Temple's inequality for a Coulomb-plus-quadratic potential in three dimensions

(a) A particle in three dimensions has H = −∇² + V with V = 4r² − 1/r (ħ²/2m = 1). E₀ is its lowest energy. Enclose E₀ from the mean and variance of H in simple states, with a proved bound on the next level.
(b) As in (a), with V = 4r² − 6/r.
(c) As in (a), with V = 4r² − 16/r.

Bounds are rounded outwards (lower ones down, upper ones up), ρ is rounded down, and energy variances are rounded up. Gaps and percentages come from the rounded numbers as printed.

(a) The ground state has no node, so work among radial states. Here ∇²ψ = ψ″ + 2ψ′/r, with weight r².

Let E₁ be the next level in this sector. The isotonic potential V₀ = 4r² − 3/(16r²) has levels eₙ = 2(4n + 5/2). Since
  r²(V − V₀ + 4/3) = 4r²/3 − r + 3/16 = (4/3)(r − 3/8)² ≥ 0
min–max gives E₁ ≥ 13 − 4/3 = 35/3.

If E₁ ≥ ρ, then (H − E₀)(H − ρ) ≥ 0, so a state of mean energy η < ρ and variance σ² gives Temple's bounds η − σ²/(ρ − η) ≤ E₀ ≤ η. Take ρ = 35/3.

For ψ = φ = e^(−2r), (H + 4)ψ = (4r² + 3/r)φ. Averaging over the normalized φ², ⟨rⁿ⁺¹⟩/⟨rⁿ⟩ = (n + 3)/4, so ⟨1/r²⟩ = 8, ⟨1/r⟩ = 2, ⟨r⟩ = 3/4, ⟨r²⟩ = 3/4 and ⟨r⁴⟩ = 45/32. Then
  (ψ, (H + 4)ψ) = ⟨4r² + 3/r⟩ = 3 + 6 = 9
  ‖(H + 4)ψ‖² = ⟨16r⁴ + 24r + 9/r²⟩ = 45/2 + 18 + 72 = 225/2
so η = −4 + 9 = 5 and σ² = 225/2 − 9² = 63/2. Thus E₀ ≥ 5 − (63/2)/(35/3 − 5) = 11/40 > 0.27.

For ψ = (1 + 3r)φ with φ = e^(−3r), (H − 4)ψ = (12r³ + 4r² − 39r + 20 − 1/r)φ. Averaging over the normalized φ², ⟨rⁿ⁺¹⟩/⟨rⁿ⟩ = (n + 3)/6, so ⟨1/r²⟩ = 18, ⟨1/r⟩ = 3, ⟨r⟩ = 1/2, ⟨r²⟩ = 1/3, ⟨r³⟩ = 5/18, ⟨r⁴⟩ = 5/18, ⟨r⁵⟩ = 35/108 and ⟨r⁶⟩ = 35/81. Then
  ‖ψ‖² = ⟨9r² + 6r + 1⟩ = 3 + 3 + 1 = 7
  (ψ, (H − 4)ψ) = ⟨36r⁴ + 24r³ − 113r² + 21r + 17 − 1/r⟩ = 10 + 20/3 − 113/3 + 21/2 + 17 − 3 = 7/2
  ‖(H − 4)ψ‖² = ⟨144r⁶ + 96r⁵ − 920r⁴ + 168r³ + 1657r² − 1568r + 478 − 40/r + 1/r²⟩ = 560/9 + 280/9 − 2300/9 + 140/3 + 1657/3 − 784 + 478 − 120 + 18 = 259/9
so η = 4 + (7/2)/7 = 9/2 and σ² = (259/9)/7 − (1/2)² = 139/36. Thus E₀ ≥ 9/2 − (139/36)/(35/3 − 9/2) = 511/129 > 3.96.

So 3.96 ≤ E₀ ≤ 4.50, a gap of 15% of the kinetic energy (3.49). Numerically (uncertified) E₀ ≈ 4.320. On the same scale the lower bounds 0.27 and 3.96 miss it by 116% and 10%, and the upper bounds 5.00 and 4.50 by 19% and 5.2%. Weinstein's η − σ, which is first order in σ, gives only E₀ ≥ 2.53 for the last state.

(b) The Coulomb potential V₀ = −10/r has levels eₙ = −25/(n + 1)². Since
  r(V − V₀ − 15/2) = 4r³ − 15r/2 + 4 = 4r(r − 3/4)² + 6(r − 13/16)² + 5/128 ≥ 0
min–max gives E₁ ≥ −25/4 + 15/2 = 5/4.

Take ρ = 5/4.

For ψ = (1 + r)φ with φ = e^(−4r), (H + 8)ψ = (4r³ + 4r² − 8r + 2)φ. Averaging over the normalized φ², ⟨rⁿ⁺¹⟩/⟨rⁿ⟩ = (n + 3)/8, so ⟨r⟩ = 3/8, ⟨r²⟩ = 3/16, ⟨r³⟩ = 15/128, ⟨r⁴⟩ = 45/512, ⟨r⁵⟩ = 315/4096 and ⟨r⁶⟩ = 315/4096. Then
  ‖ψ‖² = ⟨r² + 2r + 1⟩ = 3/16 + 3/4 + 1 = 31/16
  (ψ, (H + 8)ψ) = ⟨4r⁴ + 8r³ − 4r² − 6r + 2⟩ = 45/128 + 15/16 − 3/4 − 9/4 + 2 = 37/128
  ‖(H + 8)ψ‖² = ⟨16r⁶ + 32r⁵ − 48r⁴ − 48r³ + 80r² − 32r + 4⟩ = 315/256 + 315/128 − 135/32 − 45/8 + 15 − 12 + 4 = 217/256
so η = −8 + (37/128)/(31/16) = −1947/248 and σ² = (217/256)/(31/16) − (37/248)² < 0.416. Thus E₀ ≥ −1947/248 − 0.416/(5/4 + 1947/248) > −7.897.

So −7.897 ≤ E₀ ≤ −7.850, a gap of 0.43% of the kinetic energy (10.9). Numerically (uncertified) E₀ ≈ −7.8687. On the same scale the lower bound misses it by 0.26%, and the upper by 0.17%. Weinstein's η − σ, which is first order in σ, gives only E₀ ≥ −8.496 for this state.

(c) The Coulomb potential V₀ = −18/r has levels eₙ = −81/(n + 1)². Since
  r(V − V₀ − 38/9) = 4r³ − 38r/9 + 2 = (r − 2/3)²(4r + 9/2) + 5r²/6 ≥ 0
min–max gives E₁ ≥ −81/4 + 38/9 = −577/36.

Take ρ = −17.

For ψ = φ = e^(−8r), (H + 64)ψ = 4r²φ. Averaging over the normalized φ², ⟨rⁿ⁺¹⟩/⟨rⁿ⟩ = (n + 3)/16, so ⟨r²⟩ = 3/64 and ⟨r⁴⟩ = 45/8192. Then
  (ψ, (H + 64)ψ) = ⟨4r²⟩ = 3/16
  ‖(H + 64)ψ‖² = ⟨16r⁴⟩ = 45/512
so η = −64 + 3/16 = −1021/16 and σ² = 45/512 − (3/16)² = 27/512. Thus E₀ ≥ −1021/16 − (27/512)/(−17 + 1021/16) > −63.81363.

So −63.81363 ≤ E₀ ≤ −63.81250, a gap of 0.0018% of the kinetic energy (64.4). Numerically (uncertified) E₀ ≈ −63.813465. On the same scale the lower bound misses it by 0.00026%, and the upper by 0.0015%. Weinstein's η − σ, which is first order in σ, gives only E₀ ≥ −64.04214 for this state.